An electron in a layer with image forces, an electric field and a Robin wall: Temple and Lehmann bounds

In effective atomic units, H = −½ d²/dz² + 0.25/z − 0.1z acts in the 1D continuum region 0 < z < 4, with ψ = 0 at z = 0 and ∂ψ/∂z = −0.25ψ at z = 4. The 1/z term is the repulsion from an image charge. The electric force is 0.1, towards the right wall. Enclose E, the lowest level.

Bounds, including intermediate ones, are rounded outwards (lower ones down, upper ones up). Gaps and percentages come from the printed numbers.

If E < ρ ≤ E₂, the second level, then (H − E)(H − ρ) ≥ 0. That gives Temple's E ≥ ⟨H⟩ − variance/(ρ − ⟨H⟩) whenever ⟨H⟩ < ρ. Since 0.25/z − 0.1z ≥ −0.3375, and the second level without it is at least 0.7543, E₂ ≥ 0.4168. Rounding down, take ρ = 0.41.

Put z = 4x and write ψ = f(x). On 0 < x < 1,
  Hf = [−5x f″ + (10 − 64x²)f]/(160x).
The measure is dx, and f needs f(0) = 0 and f′(1) = −f(1). The first three basis functions are
  f₁ = 3x − 2x²,  Hf₁ = 5/16 − (1/8)x − (6/5)x² + (4/5)x³
  f₂ = 4x² − 3x³,  Hf₂ = −1/4 + (13/16)x − (3/16)x² − (8/5)x³ + (6/5)x⁴
  f₃ = 5x³ − 4x⁴,  Hf₃ = −(15/16)x + (29/16)x² − (1/4)x³ − 2x⁴ + (8/5)x⁵
i, j | ⟨fᵢ, fⱼ⟩ | ⟨fᵢ, Hfⱼ⟩ | ⟨Hfᵢ, Hfⱼ⟩
1, 1 | 4/5 | −7/800 | 22331/672000
1, 2 | 3/5 | −417/11200 | −1397/134400
2, 2 | 17/35 | −5/224 | 2141/268800
1, 3 | 10/21 | −59/1344 | −1279/100800
2, 3 | 17/42 | −19/1120 | 15689/4032000
3, 3 | 22/63 | −181/50400 | 97793/8870400

Alone, f₁ has ⟨H⟩ = −7/640 ≈ −0.01094 and variance 0.041419. Subtracting 0.041419/0.42094 ≈ 0.09840 gives E ≥ −0.1094.
The 2×2 secular equation 3584000ε² − 2831360ε − 149389 = 0 has roots −0.049642 and 0.83965 (rounded up), so E ≤ −0.049642. Lehmann's vector, which maximizes the Temple bound, is near
  f = f₁ + 2f₂ = 3x + 6x² − 6x³,
  Hf = −3/16 + (3/2)x − (63/40)x² − (12/5)x³ + (12/5)x⁴,
with ⟨H⟩ = −461/9600 ≈ −0.04802 and variance 0.002266. Subtracting 0.002266/0.4580 ≈ 0.00495 gives E ≥ −0.05297.
The 3×3 secular equation ε³ − 3.074688ε² + 1.570384ε + 0.08710966 ≈ 0 has roots −0.050412, 0.71779 and 2.4074 (rounded up), so E ≤ −0.050412. Lehmann's vector is near
  f = 2f₁ + 3f₂ + 2f₃ = 6x + 8x² + x³ − 8x⁴,
  Hf = −1/8 + (5/16)x + (53/80)x² − (37/10)x³ − (2/5)x⁴ + (16/5)x⁵,
with ⟨H⟩ ≈ −0.0504051 and variance 2.441e-4. Subtracting 2.441e-4/0.4604 ≈ 0.0005302 gives E ≥ −0.050936.

More polynomials close the gap, which is given relative to Δ = E₂ − E ≈ 0.763:
functions | Ritz upper | Temple with Ritz's vector | Lehmann lower | gap/Δ | seconds
1 | −0.010 | −0.110 | −0.110 | 0.13 | 0.001
2 | −0.0496 | −0.0573 | −0.0530 | 0.0045 | 0.002
3 | −0.05041 | −0.05101 | −0.05090 | 6.4e-4 | 0.004
4 | −0.05045 | −0.05065 | −0.05058 | 1.7e-4 | 0.004
6 | −0.050466255 | −0.050466399 | −0.050466346 | 1.2e-7 | 0.006
8 | −0.050466257869 | −0.050466257940 | −0.050466257897 | 3.7e-11 | 0.01

The lower bound that each floor gives, with three functions (the last is min Hψ/ψ for a polynomial with one node):
floor | ρ | Lehmann
potential's minimum | 0.4168 | −0.050888
local energy | 0.712 | −0.050511
At ρ = 0.41, raising the lower bound from −0.05090 to −0.050466257897 closes 89% of the 3-function gap.

Local-energy bounds on the same level with ∂ψ/∂z = −σψ at z = 4:
σ | lower | upper
0 | −0.12287 | −0.12286
0.2 | −0.06312 | −0.06311
2 | 0.13440 | 0.13441
∞ (ψ = 0) | 0.23929 | 0.23930
The level crosses zero between σ = 0.2 and 2.